Classical spins with pseudo-dipolar and off-diagonal terms on the diamond lattice, with J₁, P₁, J₂ and Γ₂

The infinite diamond lattice has sites (0,0,0), (1,1,1), repeated with periods (2,2,0), (2,0,2) and (0,2,2), with metric R² = x² + y² + z². Each site has a classical unit vector S in three dimensions, and each pair of class 1 has the energy J₁ S·S′ + P₁(n·S)(n·S′) and each pair of class 2 has the energy J₂ S·S′ − Γ₂ n_αn_β(S_αS′_β + S_βS′_α). For the separation (x, y, z) from S to S′, n is the shortest integer vector along it, and α, β are the axes on which n is not zero.

class | R² | example | pairs per site
1 | 3 | (0,0,0) to (1,1,1) | 2
2 | 8 | (0,0,0) to (2,2,0) | 6

Bound the ground-state energy per site, E₀, for (J₁, P₁, J₂, Γ₂) = (−6, 3, −1, 1), (−4, −2, 3, −1), (−2, 3, 2, 1) and (−6, 1, −1, −3).

Lower bounds given as decimals are rounded down. Gaps come from the printed bounds.

The Luttinger–Tisza method relaxes |S| = 1 on every site to ⟨|S|²⟩ = 1 on average. The energy is then a quadratic form in Fourier modes, so E₀ ≥ min λ(k), where λ is the lowest eigenvalue of Λ = ½ Σ M e^(ik·r), summed over the separations r from one sublattice to another, with M the matrix of a bond S·MS′. Here k·r = ux + vy + wz, and the sublattices are those of (0,0,0) and (1,1,1). The nonzero upper entries are
Λ(1x,1x) = Λ(1y,1y) = Λ(1z,1z) = Λ(2x,2x) = Λ(2y,2y) = Λ(2z,2z) = 2J₂(cos 2u cos 2v + cos 2u cos 2w + cos 2v cos 2w)
Λ(1x,1y) = Λ(2x,2y) = 2Γ₂ sin 2u sin 2v
Λ(1x,1z) = Λ(2x,2z) = 2Γ₂ sin 2u sin 2w
Λ(1x,2x) = Λ(1y,2y) = Λ(1z,2z) = 2J₁(cos u cos v cos w − i sin u sin v sin w) + 2P₁(cos u cos v cos w − i sin u sin v sin w)
Λ(1x,2y) = Λ(1y,2x) = 2P₁(i cos u cos v sin w − sin u sin v cos w)
Λ(1x,2z) = Λ(1z,2x) = 2P₁(i cos u sin v cos w − sin u cos v sin w)
Λ(1y,1z) = Λ(2y,2z) = 2Γ₂ sin 2v sin 2w
Λ(1y,2z) = Λ(1z,2y) = −2P₁(cos u sin v sin w − i sin u cos v cos w)

Symmetric points of the zone, with some exact eigenvalues, are:
k₁ = (0°, 0°, 0°): 6J₂ − 2J₁ − 2P₁ (×3), 2J₁ + 2P₁ + 6J₂ (×3)
k₂ = (90°, 0°, 0°): −2P₁ − 2J₂ (×2), −2J₂ (×2), 2P₁ − 2J₂ (×2)
k₃ = (90°, 45°, 0°): −2P₁ − 2J₂ (×2), −2J₂ (×2), 2P₁ − 2J₂ (×2)
k₄ = (45°, 45°, 45°): −J₁ − 2P₁ − 2Γ₂ (×2), J₁ + 2P₁ − 2Γ₂ (×2), J₁ − P₁ + 4Γ₂, P₁ + 4Γ₂ − J₁

For (−6, 3, −1, 1), the largest singular value of M is 6 in class 1 and 2 in class 2, so term by term E₀ ≥ −2·6 − 6·2 = −24.
In floating point, λ = −12, −4, −4, −5 at the symmetric points. The least found is −12, at k₁. A grid of N steps along each reciprocal period misses at most B(2π/N)²/8, where B sums bounds on Λ's second derivatives in those phases. With B = 201/8, the grids N = 8, 64, 8192 (refined only where needed, in interval arithmetic) each have the least λ = −12, and so prove E₀ ≥ −14.0, −12.031, −12.0001, in 0.6 s.
Parallel spins along (0,1,0) have energies per site, coupling by coupling, of (−12, 6, −6, 0) and E = −12. So −12.0001 ≤ E₀ ≤ −12. Relative to the size of the upper bound, the gaps were 100% (terms) and 0.00083% (Luttinger–Tisza, all from the grid and rounding).

For (−4, −2, 3, −1), the largest singular value of M is 10 in class 1 and 4 in class 2, so term by term E₀ ≥ −2·10 − 6·4 = −44.
Here λ = 6, −10, −10, −6 at the symmetric points. The least found is −10, at k₂ and k₃. With B = 177/4, the grids N = 8, 64, 256 each have the least λ = −10, and so prove E₀ ≥ −13.5, −10.054, −10.0034, in 10 s.
Coplanar spins with periods (2,0,2), (2,0,−2), (0,4,0), pointing along [0,0,1] at (0,0,0); [1,0,0] at (1,1,1); [0,0,−1] at (2,2,0); [−1,0,0] at (3,3,1), have energies (0, −4, −6, 0) and E = −10. So −10.0034 ≤ E₀ ≤ −10. The gaps were 340% (terms) and 0.034% (Luttinger–Tisza, all from the grid and rounding).

For (−2, 3, 2, 1), the largest singular value of M is 7 in class 1 and 3 in class 2, so term by term E₀ ≥ −2·7 − 6·3 = −32.
Here λ = 10, −10, −10, −6 at the symmetric points. The least found is −61/6, at k = (90°, 16.8°, 16.8°). With B = 255/8, the grids N = 8, 64, 8192 have the least λ = −10.0711, −10.1666, −61/6, and so prove E₀ ≥ −12.6, −10.206, −10.1667, in 10 s. The eigenvector there is linearly polarized.
Coplanar spins with periods (2,0,2), (2,0,−2), (0,4,0), pointing along [1,0,0] at (0,0,0); [0,0,−1] at (1,1,1); [−1,0,0] at (2,2,0); [0,0,1] at (3,3,1), have energies (0, −6, −4, 0) and E = −10. So −10.1667 ≤ E₀ ≤ −10. The gaps were 220% (terms) and 1.7% (Luttinger–Tisza).

For (−6, 1, −1, −3), the largest singular value of M is 6 in class 1 and 4 in class 2, so term by term E₀ ≥ −2·6 − 6·4 = −36.
Here λ = −16, 0, 0, −19 at the symmetric points. The least found is −19, at k₄. With B = 279/8, the grids N = 8, 64, 8192 each have the least λ = −19, and so prove E₀ ≥ −21.7, −19.043, −19.0001, in 1 s.
Collinear spins with periods (2,0,2), (0,2,2), (2,2,−4), pointing along [1,1,−1] at (0,0,0), (1,1,1); [−1,−1,1] at (4,0,0), (5,1,1), have energies (−6, −1, 0, −12) and E = −19. So −19.0001 ≤ E₀ ≤ −19. The gaps were 89% (terms) and 0.00053% (Luttinger–Tisza, all from the grid and rounding).